Gap of a frustration-free condensate with 4 modes

N bosons with annihilators a, b, c, d have the Hamiltonian H/N, where H = B₁†B₁ + B₂†B₂ + B₃†B₃ + B₄†B₄ + B₅†B₅ + B₆†B₆ + B₇†B₇ and
B₁ = a² − ad
B₂ = a² − bc
B₃ = a² − bd
B₄ = ab − d²
B₅ = ac − bc
B₆ = ac − c²
B₇ = b² − d²
Bound the least nonzero level Δ as N → ∞.

All bounds are rounded outwards (lower ones down, upper ones up). The percentage width comes from the printed bounds.

H is a sum of positive terms hᵢⱼ, one for each pair of particles. On monomials in the creation operators it acts by differentiation, and is an integer matrix. Two particles: H = [[6,0,−1,−1,−1,0], [0,2,0,−1,0,−2], [−2,0,1,0,0,0], [−2,−1,0,2,0,0], [−2,0,0,0,1,0], [0,−1,0,0,0,2]] on a²,ac,ad,bc,bd,c²; H = [[1,0,−2], [0,2,−2], [−1,−2,4]] on ab,b²,d²; and H = 0 on any other pair. So a pair term has norm at most 7.071.

Upper bounds. A condensate φ on which every B vanishes has zero energy. Move one boson to an eigenvector of the weighted sum of ∇B∇Bᵀ/|φ|². That state is an eigenstate of H/N up to an error of order 1/√N, so each nonzero eigenvalue x is at least Δ. For example, by amplitudes a:b:c:d,
1:1:1:1 has [[12,−4,−3,−5], [−4,8,1,−5], [−3,1,2,0], [−5,−5,0,10]]/4, x(4x³ − 32x² + 70x − 25) = 0, so Δ ≤ 0.4413.

Lower bounds. H² sums products of pair terms that coincide (≥ 0), share one particle (T) or are disjoint (R ≥ 0). If T + tR ≥ κH for n particles and some fixed t, averaging over the n-subsets of N particles gives T + tR(n − 3)/(N − 3) ≥ κH(N − 2)/(n − 2). For large N the left side is at most H², so Δ ≥ κ/(n − 2).

Lower bounds on Δ as n grows. Knabe's version uses only the n-particle gap ε and the pair term's norm, and the other columns are κ/(n − 2):
n | largest matrix | gap ε of H ≥ | Knabe (ε − 7.071)/(n − 2) | t = 0 | t = 1 | t = 100 | seconds
3 | 20 | 0.5405 | none | fails (≈ −2.3) | fails (≈ −2.3) | fails (≈ −2.3) | 0.02
4 | 35 | 1.027 | none | fails (≈ −0.89) | fails (≈ −0.32) | 0.291 | 0.03
5 | 56 | 1.457 | none | fails (≈ −0.27) | 0.0653 | 0.414 | 0.04
7 | 120 | 2.32 | none | 0.104 | 0.200 | 0.429 | 0.08
10 | 286 | 3.63 | none | 0.195 | 0.281 | 0.4348 | 0.4

So 0.4348 ≤ Δ ≤ 0.4413, a width of 1.5% of the upper bound. A worst state (uncertified) at n = 10, t = 100 has mean composition 23:24:29:24%, against 25:25:25:25% for the best condensate above.